Bounds from closed walks for the attractive Hubbard model on a two-dimensional net with hexagons and two sites per cell at n = 1

Spin-½ electrons move on an infinite two-dimensional lattice with sites A and B in each cell. Each cell's bonds, with the far end's cell offset in brackets, are of two types:
  α: A–B, B–A(1,0)
  β: A–A(1,1)
Coordination numbers are 4 for A, and 2 for B.

  H = −Σ_bonds t T_ij + Σ_sites U d_i,

with T_ij = Σ_σ (c†_iσ c_jσ + h.c.), n_i = n_i↑ + n_i↓ and d_i = n_i↑ n_i↓. Here t = 1 and U = −1. There is n = 1 electron per site, and e is the ground-state energy per site. What do closed walks prove about e and ⟨d⟩?

Bounds are rounded outwards (lower ones down, upper ones up), and a tiny safety margin can shift even round values. Gaps come from the printed bounds, as does the percentage after “at least”, which is rounded down.

The Langer–Mattis bound. The lattice is bipartite, so averaging over particle–hole conjugation makes every ⟨n_iσ⟩ = ½. Then b_iσ = (2n_i,−σ − 1)c_iσ has {b, b†} = 1 and ⟨{c, b†}⟩ = 0, so c and b obey Pauli's principle as two orbitals would. Since d = (c†b + b†c)/4 + n_σ/2, H is quadratic in them apart from U/4 per site, and a level ε of the hopping matrix gives the block [[ε, −0.125], [−0.125, 0]] for each spin. Filling the negative levels gives
  e ≥ −0.25 − avg √(ε² + 0.0625),
where avg is the mean over that matrix's spectrum. The Fermi sea in a staggered potential ±Δ, averaged over its sign, has ⟨d_i⟩ = ¼ + m_i², m_i being its staggered shift of ⟨n_i↑⟩. With |U|m² ≥ 2Δm − Δ²/|U|,
  e ≤ −0.25 + Δ² − avg √(ε² + Δ²).

At wave vector k the levels solve ε² + (2 cos(k₁ + k₂))ε − 2 − 2 cos k₁ = 0. Let w count the walks of j steps to each site. Then Σw², averaged over the start, is M_2j = avg ε^2j.
  From A, by j:
    1: 1 on A(−1,−1), B(−1,0), B, A(1,1). Σw² = 4.
    2: 4 on A; 1 on A(−2,−2), B(−2,−1), B(−1,−1), A(−1,0), B(0,1), A(1,0), B(1,1), A(2,2). Σw² = 24.
    3: 7 on A(−1,−1), A(1,1); 5 on B(−1,0), B; 2 on A(−2,−1), A(0,−1), A(0,1), A(2,1); 1 on A(−3,−3), B(−3,−2), B(−2,−2), B(−2,0), B(1,0), B(1,2), B(2,2), A(3,3). Σw² = 172.
    4: 24 on A; 10 on 4 sites; 9 on 4 sites; 3 on 4 sites; 2 on 4 sites; 1 on 8 sites. Σw² = 1360.
    5: 52 on A(−1,−1), A(1,1); 34 on B(−1,0), B; 24 on 4 sites; 13 on 6 sites; 11 on B(−2,0), B(1,0); 4 on 4 sites; 3 on 8 sites; 1 on 8 sites. Σw² = 11424.
    6: 172 on A; 93 on A(−1,0), A(1,0); 91 on A(−2,−2), A(2,2); 76 on 4 sites; 44 on 4 sites; 27 on 4 sites; 18 on A(−2,0), A(2,0); 17 on 4 sites; 16 on A(−4,−4), A(4,4); 6 on 4 sites; 5 on 4 sites; 4 on 4 sites; 3 on 4 sites; 1 on 8 sites. Σw² = 99876.
  From B, by j:
    1: 1 on A, A(1,0). Σw² = 2.
    2: 2 on B; 1 on A(−1,−1), B(−1,0), A(0,−1), B(1,0), A(1,1), A(2,1). Σw² = 10.
    3: 5 on A, A(1,0); 2 on B(−1,−1), B(1,1); 1 on A(−2,−2), B(−2,−1), A(−1,−2), A(−1,0), B(0,−1), B(0,1), A(2,0), B(2,1), A(2,2), A(3,2). Σw² = 68.
    4: 10 on B; 9 on 4 sites; 6 on B(−1,0), B(1,0); 2 on 6 sites; 1 on 10 sites. Σw² = 530.
    5: 34 on A, A(1,0); 18 on B(−1,−1), B(1,1); 13 on 4 sites; 11 on 6 sites; 3 on 4 sites; 2 on 6 sites; 1 on 10 sites. Σw² = 4432.
    6: 76 on 4 sites; 68 on B; 45 on B(−1,0), B(1,0); 27 on 4 sites; 26 on B(−2,−2), B(2,2); 17 on 4 sites; 16 on 4 sites; 12 on B(−2,0), B(2,0); 4 on 4 sites; 3 on 8 sites; 2 on B(−4,−4), B(4,4); 1 on 10 sites. Σw² = 38668.
So M_2 = (4 + 2)/2 = 3, M_4 = (24 + 10)/2 = 17, M_6 = (172 + 68)/2 = 120, M_8 = (1360 + 530)/2 = 945, M_10 = 7928 and M_12 = 69272.

In x = ε², the square root has negative even derivatives and positive odd ones. So Gauss's quadrature overestimates its mean, and Radau's, with an extra node at x = 0, underestimates it.
  One Gauss node, at M_2: e ≥ −0.25 − √(3 + 0.0625) ≥ −2.0000.
  One Radau node, at M_4/M_2 = 17/3 with weight M_2²/M_4 = 9/17, and Δ = 0.26: −0.25 + 0.0676 − (8/17) × 0.26 − (9/17)√(17/3 + 0.0676) gives e ≤ −1.5724.
More nodes are zeros of the orthogonal polynomials P_(j+1) = εP_j − a_j P_(j−1), with a_j = 3, 8/3, 71/24, 1461/568, 91304/34577, ≈2.7203. Numbers marked ≈ are rounded from exact fractions, which the later steps use. Each sum is of weight × square root, and its bound is certified from unrounded values.
  Gauss, to M_6: 8x² − 69x + 71 = 0 at 1.19438 and 7.43062; 0.71046 × 1.12111 + 0.28954 × 2.73736 ≈ 1.58908, so e ≥ −1.8391.
  Radau, to M_8, Δ = 0.18: 71x² − 795x + 1665 = 0 at 2.789050 and 8.408133; 0.292493 × 0.180000 + 0.524786 × 1.679717 + 0.182721 × 2.905260 ≈ 1.464993, so e ≤ −1.6825.
  Gauss, to M_10: 487x³ − 6739x² + 22512x − 11413 = 0 at 0.61525, 4.24101 and 8.98153; 0.50844 × 0.82326 + 0.36447 × 2.07449 + 0.12709 × 3.00733 ≈ 1.55687, so e ≥ −1.8069.
  Radau, to M_12, Δ = 0.14: 11413x³ − 188977x² + 875208x − 995527 = 0 at 1.69322, 5.50239 and 9.36244; 0.21391 × 0.14000 + 0.44163 × 1.30875 + 0.25200 × 2.34989 + 0.09246 × 3.06301 ≈ 1.48331, so e ≤ −1.7137.
Walks of 16 steps give −1.7949 ≤ e ≤ −1.7253, and of 24 steps give −1.7863 ≤ e ≤ −1.7342, and of 32 steps give −1.7841 ≤ e ≤ −1.7376, in <0.1 s. By Radau's rule the lower formula is at most −1.7819.

Anderson's bound instead spreads one cell of H − μN over equivalent terms of an operator h on the sites A00 A01 B01 A11 B11 A22, numbered from 1, and takes its lowest level over all particle numbers. Sites are named by position, so B10 is site B of cell (1,0). The best weights, at μ = −0.5, round to
  h = −0.08 T_23 − 1.02 T_34 − 0.9 T_45 − (T_14 + T_46)/2 + 0.14 d_2 − 1.14 d_4 − d_3 − 0.07 n_2 + 0.57 n_4 + 0.5 n_3.
With 0, 1, 2, … electrons the lowest levels are about 0.00, −1.17, −2.65, −2.734, −2.734, −2.734, −2.734, −2.734, −2.734, −2.734, −2.65, −1.17, 0.00. The proved minimum gives e ≥ [−2.7336 − 0.5 × 2]/2 = −1.8668. A separate certificate, not shown, has less rounded coefficients, and its own minimum over all particle numbers gives −1.8662.
Below, U varies, and the best bounds' gap is relative to U/2 minus the upper bound.
U | Langer–Mattis | cluster | upper bound | gap
−0.25 | −1.5638 | −1.6491 | −1.5463 | 1.2%
−0.5 | −1.6333 | −1.7193 | −1.6098 | 1.7%
−1 | −1.7841 | −1.8662 | −1.7376 | 3.8%
−2 | −2.1199 | −2.1828 | −2.0017 | 12%
−4 | −2.8798 | −2.8907 | −2.6533 | 35%
The cluster is better in no row. At large |U| the two formulas tend to U/2 − 6/|U| and U/2 − 3/|U|.

At U = −1, a BCS state (on-site pair amplitudes up to 0.10) improves the upper bound to −1.7429, so at least 11% of the gap between the two 32-step bounds lies on the upper side. Thus −1.7841 ≤ e ≤ −1.7429. The lower bound comes from walks of 32 steps, by a separate certificate that is not shown. Since e is concave in U with slope ⟨d⟩, the chord to U = 0 gives ⟨d⟩ ≥ (−1.4989 + 1.7429)/1 ≥ 0.244, no better than the obvious ¼, and that to U = −2 gives ⟨d⟩ ≤ (−1.7429 + 2.1199)/1 ≤ 0.377. The bound −1.4989 at U = 0 is from the same Gauss rule. Uncertified, the 32-step lower bound's slope is 0.315, and the best trial state has 0.255.